Effective mass along ∇x from the ground state's density, in a tetragonal lattice with space group P4̄c2

In the infinite continuum, H = −∇² + (∇²√ρ)/√ρ has ground state √ρ, where

ρ = 1 − 0.25 C₁ − 0.35 C₂ + 0.3 C₃
C₁ = cos x + cos y
C₂ = sin x sin y sin z
C₃ = cos x sin 2z − cos y sin 2z

The coordinates are the phases of the reciprocal basis vectors, in which ∇² = ∂x² + ∂y² + 0.75∂z². For small k along ∇x the lowest band is φ|k|². Bound φ = m/m*, which is also a mean-field condensate's superfluid fraction at this density.

Bounds are rounded outwards (lower ones down, upper ones up). Percentages come from the printed numbers.

For periodic u, the state √ρ exp(iκ(x + u)) has energy κ²J, where J = ⟨ρ|∇(x + u)|²⟩ is a mean over the cell. The best u is exact to order κ², so φ = min J. Subdividing the cell proves 0.38 ≤ ρ ≤ 1.62, so φ ≥ 0.38. By Cauchy–Schwarz, any conserved current also gives a lower bound. A uniform one gives φ ≥ 1/⟨1/ρ⟩ ≥ 0.86, and straight streamlines (Leggett) the mean of each line's harmonic mean, φ ≥ 0.92. At fixed x, ρ averages to 1 − 0.25 cos x, so the best u(x) gives the harmonic mean of that, φ ≤ 0.969.

Any u has a residual r = ∇·ρ∇(x + u), and correcting it would lower J by exactly ⟨r (−∇·ρ∇)⁻¹ r⟩. Replacing ρ there by its extremes puts the minimum between J − R/0.38 and J − R/1.62, where R = ⟨r (−∇²)⁻¹ r⟩. These 21 waves are needed, with −∇²f = tf:

wave | t | mean square
f₁ = sin x | 1 | 1/2
f₂ = cos x sin y sin z | 2.75 | 1/8
f₃ = sin x sin 2z | 4 | 1/4
f₄ = sin y sin z | 1.75 | 1/4
f₅ = sin y cos z | 1.75 | 1/4
f₆ = sin x cos y | 2 | 1/4
f₇ = sin 2x | 4 | 1/2
f₈ = sin x cos y sin 2z | 5 | 1/8
f₉ = cos 2x sin y sin z | 5.75 | 1/8
f₁₀ = cos 2x sin y cos z | 5.75 | 1/8
f₁₁ = cos x sin 2y sin z | 5.75 | 1/8
f₁₂ = cos x sin 2y cos z | 5.75 | 1/8
f₁₃ = sin 2x sin 2z | 7 | 1/4
f₁₄ = sin 2x cos 2z | 7 | 1/4
f₁₅ = sin y cos 3z | 7.75 | 1/4
f₁₆ = sin 2x cos 2y | 8 | 1/4
f₁₇ = sin 2x cos 2y cos 2z | 11 | 1/8
f₁₈ = cos 2x sin y cos 3z | 11.75 | 1/8
f₁₉ = cos x sin 2y cos 3z | 11.75 | 1/8
f₂₀ = sin x cos y cos 4z | 14 | 1/8
f₂₁ = sin 2x cos 4z | 16 | 1/4

∇x·∇C₁ = −f₁, ∇x·∇C₂ = f₂ and ∇x·∇C₃ = −f₃. So u = 0 has r = 0.25 f₁ − 0.35 f₂ − 0.3 f₃ and R = 0.25²×(1/2)/1 + 0.35²×(1/8)/2.75 + 0.3²×(1/4)/4 ≈ 0.04244, giving 0.888 ≤ φ ≤ 0.974, which gains nothing from below. Next vary u in f₁, f₂ and f₃.

−∇·(C₁∇f₁) = f₆ + f₇
−∇·(C₂∇f₁) = −f₉
−∇·(C₃∇f₁) = −f₈ + f₁₃
−∇·(C₁∇f₂) = (7/8) f₄ + (15/8) f₉ + (15/8) f₁₁
−∇·(C₂∇f₂) = (1/4) f₇ − (7/16) f₁₄ − (1/2) f₁₆ + (11/16) f₁₇
−∇·(C₃∇f₂) = (1/16) f₅ + (9/16) f₁₀ − (9/16) f₁₂ − (13/16) f₁₅ − (21/16) f₁₈ + (21/16) f₁₉
−∇·(C₁∇f₃) = 4 f₈ + (5/2) f₁₃
−∇·(C₂∇f₃) = (3/8) f₅ − (7/8) f₁₀ − (9/8) f₁₅ + (13/8) f₁₈
−∇·(C₃∇f₃) = −(1/2) f₆ + (1/2) f₇ + (7/2) f₂₀ − 2 f₂₁

With coefficients c₁, c₂ and c₃, J = 1 − 0.25 c₁ + 0.0875 c₂ + 0.15 c₃ + 0.5 c₁² + 0.34375 c₂² + c₃². Near its minimum, u = 0.25 f₁ − 0.13 f₂ − 0.07 f₃ has J ≈ 0.95758 and
r = 0.0075 f₂ − 0.02 f₃ − 0.0284375 f₄ − 0.00675 f₅ + 0.052 f₆ + 0.061625 f₇ + 0.005 f₈ − 0.1484375 f₉ + 0.043375 f₁₀ − 0.0609375 f₁₁ − 0.0219375 f₁₂ − 0.11875 f₁₃ + 0.01990625 f₁₄ − 0.004125 f₁₅ + 0.02275 f₁₆ − 0.03128125 f₁₇ − 0.091 f₁₈ + 0.0511875 f₁₉ + 0.0735 f₂₀ − 0.042 f₂₁.
Then R ≈ 0.00231 (its largest parts being 22% from f₁₃, 21% from f₉ and 21% from f₇), so 0.9515 ≤ φ ≤ 0.9562. The best u has the symmetry of ∇x·∇ρ, and all such waves up to a cutoff give:

symmetrized waves in u | J ≤ | φ ≥ | φ ≤ | width/(1 − φ) | time
9 with t ≤ 4 | 0.9566 | 0.9526 | 0.9557 | 6.9% | 2 ms
21 with t ≤ 7 | 0.95535 | 0.95430 | 0.95511 | 1.8% | 1 ms
49 with t ≤ 11.75 | 0.95510 | 0.95465 | 0.95500 | 0.78% | 1 ms
111 with t ≤ 20 | 0.954926 | 0.954866 | 0.954912 | 0.10% | 7 ms
245 with t ≤ 35 | 0.9549014 | 0.9548952 | 0.9549000 | 0.011% | 9 ms
422 with t ≤ 50 | 0.95489907 | 0.95489812 | 0.95489885 | 0.0016% | 30 ms

So 1.04723133 ≤ m*/m ≤ 1.04723214. Second order in ρ − 1 gives 1 − 0.04244, which is provably too high, by about 5.9% of 1 − φ. Along ∇z, φ lies in [0.9593, 0.9594], so that direction is lighter.

Changing the modulation gives:

ρ | second order | certified φ
1 − 0.125 C₁ − 0.175 C₂ + 0.15 C₃ | 0.9894 | [0.9892, 0.9893]
1 − 0.35 C₂ + 0.3 C₃ | 0.9888 | [0.9884, 0.9885]
1 − 0.25 C₁ + 0.3 C₃ | 0.9631 | [0.9613, 0.9614]
1 − 0.25 C₁ − 0.35 C₂ | 0.9632 | [0.9614, 0.9615]